Handy–Bessis bounds for the well 0.1x⁸ − 0.5x⁴ − 8x

A particle on the whole line has H = ½p² + V, with V = 0.1x⁸ − 0.5x⁴ − 8x and ħ = m = 1. Bound the lowest level, E₀.

Bounds, including derived ones, are rounded outwards (lower ones down, upper ones up). Widths come from the printed numbers.

The lowest state has no node, so μₜ = ∫xᵗψ dx are the moments of a positive measure. For a test function h, (H − E)h = R with
  R = −0.5h″ + (0.1x⁸ − 0.5x⁴ − 8x − E)h.
At E = E₀, ∫Rψ dx = 0. Taking h = xᵗ gives
  0.1μₜ₊₈ − 0.5μₜ₊₄ − 8μₜ₊₁ − Eμₜ − 0.5t(t − 1)μₜ₋₂ = 0
With μ₀ = 1, in terms of E, μ₁, μ₂, μ₃, μ₄, μ₅, μ₆ and μ₇,
  μ₈ = 10E + 80μ₁ + 5μ₄
  μ₉ = 10Eμ₁ + 80μ₂ + 5μ₅
  μ₁₀ = 10 + 10Eμ₂ + 80μ₃ + 5μ₆
  μ₁₁ = 30μ₁ + 10Eμ₃ + 80μ₄ + 5μ₇

Their Hankel matrix must be positive. For instance,
  μ₆μ₈ − μ₇² = 10Eμ₆ + 80μ₁μ₆ + 5μ₄μ₆ − μ₇² ≥ 0
Where that fails, some h has R > 0, which the integral above forbids at E₀. At E = −10.3,
  h = x⁴ − 6x³ + 12.4x² − 10.55x + 3.75
  h″ = 12x² − 36x + 24.8
  R = 0.1x¹² − 0.6x¹¹ + 1.24x¹⁰ − 1.055x⁹ − 0.125x⁸ + 3x⁷ − 6.2x⁶ − 2.725x⁵ + 56.425x⁴ − 161x³ + 206.12x² − 120.665x + 26.225
R is positive, with minimum 0.036 at x ≈ 1.50. As h > 0 too, the local energy E + R/h exceeds E, and E₀ > −10.3 (Barta).
At E = −7.9,
  h = x⁸ − 7x⁷ + 17.3x⁶ − 17x⁵ + 5x⁴ − 1.5x³ + 4.2x² − 5x + 1.77
  h″ = 56x⁶ − 294x⁵ + 519x⁴ − 340x³ + 60x² − 9x + 8.4
  R = 0.1x¹⁶ − 0.7x¹⁵ + 1.73x¹⁴ − 1.7x¹³ + 3.35x¹¹ − 8.23x¹⁰ + 61.577x⁸ − 192.95x⁷ + 242.57x⁶ − 24.8x⁵ − 208.885x⁴ + 124.55x³ + 43.18x² − 49.16x + 9.783
R is positive, with minimum 0.054 at x ≈ 1.17. Here h changes sign at x ≈ 0.561 and 2.08. Kept only where h < 0, so that hR < 0, the test function is a trial state of energy below E, so E₀ < −7.9.
The table has the best bounds found as more moments are used, each with an exactly checked h. Diagonalization guides the search for E. The interval's width is relative to the first excitation energy, E₁ − E₀ ≈ 5.45.

moments up to | matrix size | E₀ | width | seconds
x⁸ | 5 | ≥ −12.0 | — | 0.03
x¹⁰ | 6 | ≥ −12.0 | — | 0.04
x¹² | 7 | ≥ −10.2 | — | 0.04
x¹⁴ | 8 | [−9.4, −5.1] | 0.79 | 0.06
x¹⁶ | 9 | [−9.4, −8.06] | 0.25 | 0.06
x²⁰ | 11 | [−8.64, −8.30] | 0.062 | 0.09
x²⁴ | 13 | [−8.583, −8.514] | 0.013 | 0.1
x²⁸ | 15 | [−8.548, −8.534] | 0.0026 | 0.2
x³² | 17 | [−8.5417, −8.5391] | 4.8×10⁻⁴ | 0.2
x⁴⁰ | 21 | [−8.540731, −8.54065] | 1.5×10⁻⁵ | 0.4

Any positive factor may multiply both the measure and the test function, which changes the recursion. With moments up to x²⁰, and factors scaled to the diagonalized state's size:

factor | E₀ | width
exp(−0.05x²) | [−8.63, −8.30] | 0.061
exp(−0.13x²) | [−8.63, −8.31] | 0.059
exp(−0.3x²) | [−8.65, −8.36] | 0.053
exp(−0.01x⁴) | [−8.62, −8.33] | 0.053
exp(−0.03x⁴) | [−8.60, −8.40] | 0.037
exp(−0.08x⁴) | [−8.589, −8.510] | 0.014

With the factor exp(−0.08x⁴),
  R = −0.5h″ + 0.32x³h′ + (0.1x⁸ − 0.0512x⁶ − 0.5x⁴ + 0.48x² − 8x − E)h
  0.1μₜ₊₈ − 0.0512μₜ₊₆ − 0.5μₜ₊₄ + 0.16(2t + 3)μₜ₊₂ − 8μₜ₊₁ − Eμₜ − 0.5t(t − 1)μₜ₋₂ = 0
At E = −9,
  h = x⁶ − 6x⁵ + 13x⁴ − 13.5x³ + 8.7x² − 3.4x + 1.02
  h′ = 6x⁵ − 30x⁴ + 52x³ − 40.5x² + 17.4x − 3.4
  h″ = 30x⁴ − 120x³ + 156x² − 81x + 17.4
  R = 0.1x¹⁴ − 0.6x¹³ + 1.2488x¹² − 1.0428x¹¹ − 0.2956x¹⁰ + 3.3512x⁹ − 4.44344x⁸ − 13.55592x⁷ + 75.477776x⁶ − 175.74x⁵ + 219.234x⁴ − 133.82x³ + 27.9896x² + 1.74x + 0.48
R is positive, with minimum 0.019 at x ≈ 1.55. Also h > 0, so E₀ > −9.
At E = −8,
  h = x⁸ − 9x⁷ + 30x⁶ − 47x⁵ + 42x⁴ − 31x³ + 18x² − 10x + 2.6
  h′ = 8x⁷ − 63x⁶ + 180x⁵ − 235x⁴ + 168x³ − 93x² + 36x − 10
  h″ = 56x⁶ − 378x⁵ + 900x⁴ − 940x³ + 504x² − 186x + 36
  R = 0.1x¹⁶ − 0.9x¹⁵ + 2.9488x¹⁴ − 4.2392x¹³ + 2.164x¹² + 3.8064x¹¹ − 12.3104x¹⁰ − 8.3928x⁹ + 130.3384x⁸ − 393.748x⁷ + 652.78688x⁶ − 562.64x⁵ + 152.86x⁴ + 70x³ − 26.752x² − 7.8x + 2.8
R is positive, with minimum 0.10 at x ≈ 0.362. Here h changes sign at x ≈ 0.448 and 2.05, so E₀ < −8.

moments up to | E₀ with this factor | width | seconds
x⁸ | ≥ −11.6 | — | 0.02
x¹⁰ | [−10.5, 8.1] | 3.4 | 0.05
x¹² | [−10.1, −7.3] | 0.51 | 0.05
x¹⁴ | [−8.94, −7.3] | 0.30 | 0.05
x¹⁶ | [−8.70, −8.15] | 0.10 | 0.07
x²⁰ | [−8.589, −8.510] | 0.014 | 0.1
x²⁴ | [−8.546, −8.534] | 0.0022 | 0.2
x²⁸ | [−8.5416, −8.5398] | 3.3×10⁻⁴ | 0.2
x³² | [−8.54084, −8.54060] | 4.4×10⁻⁵ | 0.3
x⁴⁰ | [−8.5407130, −8.5407090] | 7.3×10⁻⁷ | 0.6

E₀ is concave in the coefficient of x⁴ in V, with slope ⟨x⁴⟩. The same method gives E₀ ≥ −8.713176 at −0.54 and E₀ ≥ −8.3729176 at −0.46. The chords to E₀ ≤ −8.5407090 at −0.5 put ⟨x⁴⟩ in [4.19, 4.32], and diagonalization gives 4.25.

Let E* be the lowest level for V = 0.1x⁸ − 0.25x⁴ − 8x. With test functions exp(−0.08x⁴) h,
  R = −0.5h″ + 0.32x³h′ + (0.1x⁸ − 0.0512x⁶ − 0.25x⁴ + 0.48x² − 8x − E)h
  0.1μₜ₊₈ − 0.0512μₜ₊₆ − 0.25μₜ₊₄ + 0.16(2t + 3)μₜ₊₂ − 8μₜ₊₁ − Eμₜ − 0.5t(t − 1)μₜ₋₂ = 0
  μ₈ = 10E + 80μ₁ − 4.8μ₂ + 2.5μ₄ + 0.512μ₆
  μ₉ = 10Eμ₁ + 80μ₂ − 8μ₃ + 2.5μ₅ + 0.512μ₇
  μ₁₀ = (312500 + 160000E + 1280000μ₁ − 76800μ₂ + 312500Eμ₂ + 2500000μ₃ − 310000μ₄ + 86317μ₆)/31250
At E = −9.5,
  h = x⁴ + 200x² + 50
  h′ = 4x³ + 400x
  h″ = 12x² + 400
  R = 0.1x¹² + 19.9488x¹⁰ − 5.49x⁸ − 50.8x⁶ − 8x⁵ + 221x⁴ − 1600x³ + 1918x² − 400x + 275
R is positive, with minimum 8.7 at x ≈ 1.41. Also h > 0, so E* > −9.5.
At E = −6,
  h = x⁴ − 2x³ + 0.6x² − x + 0.3
  h′ = 4x³ − 6x² + 1.2x − 1
  h″ = 12x² − 12x + 1.2
  R = 0.1x¹² − 0.2x¹¹ + 0.0088x¹⁰ + 0.0024x⁹ − 0.25072x⁸ + 0.5512x⁷ + 1.59464x⁶ − 10.63x⁵ + 22.597x⁴ − 17.6x³ + 5.744x² − 2.4x + 1.2
R is positive, with minimum 0.12 at x ≈ 1.76. Here h changes sign at x ≈ 0.308 and 1.92, so E* < −6.
Moments up to x⁴⁰ put E* in [−7.5644106, −7.5644082], and E* − E₀ in [0.9762984, 0.9763048].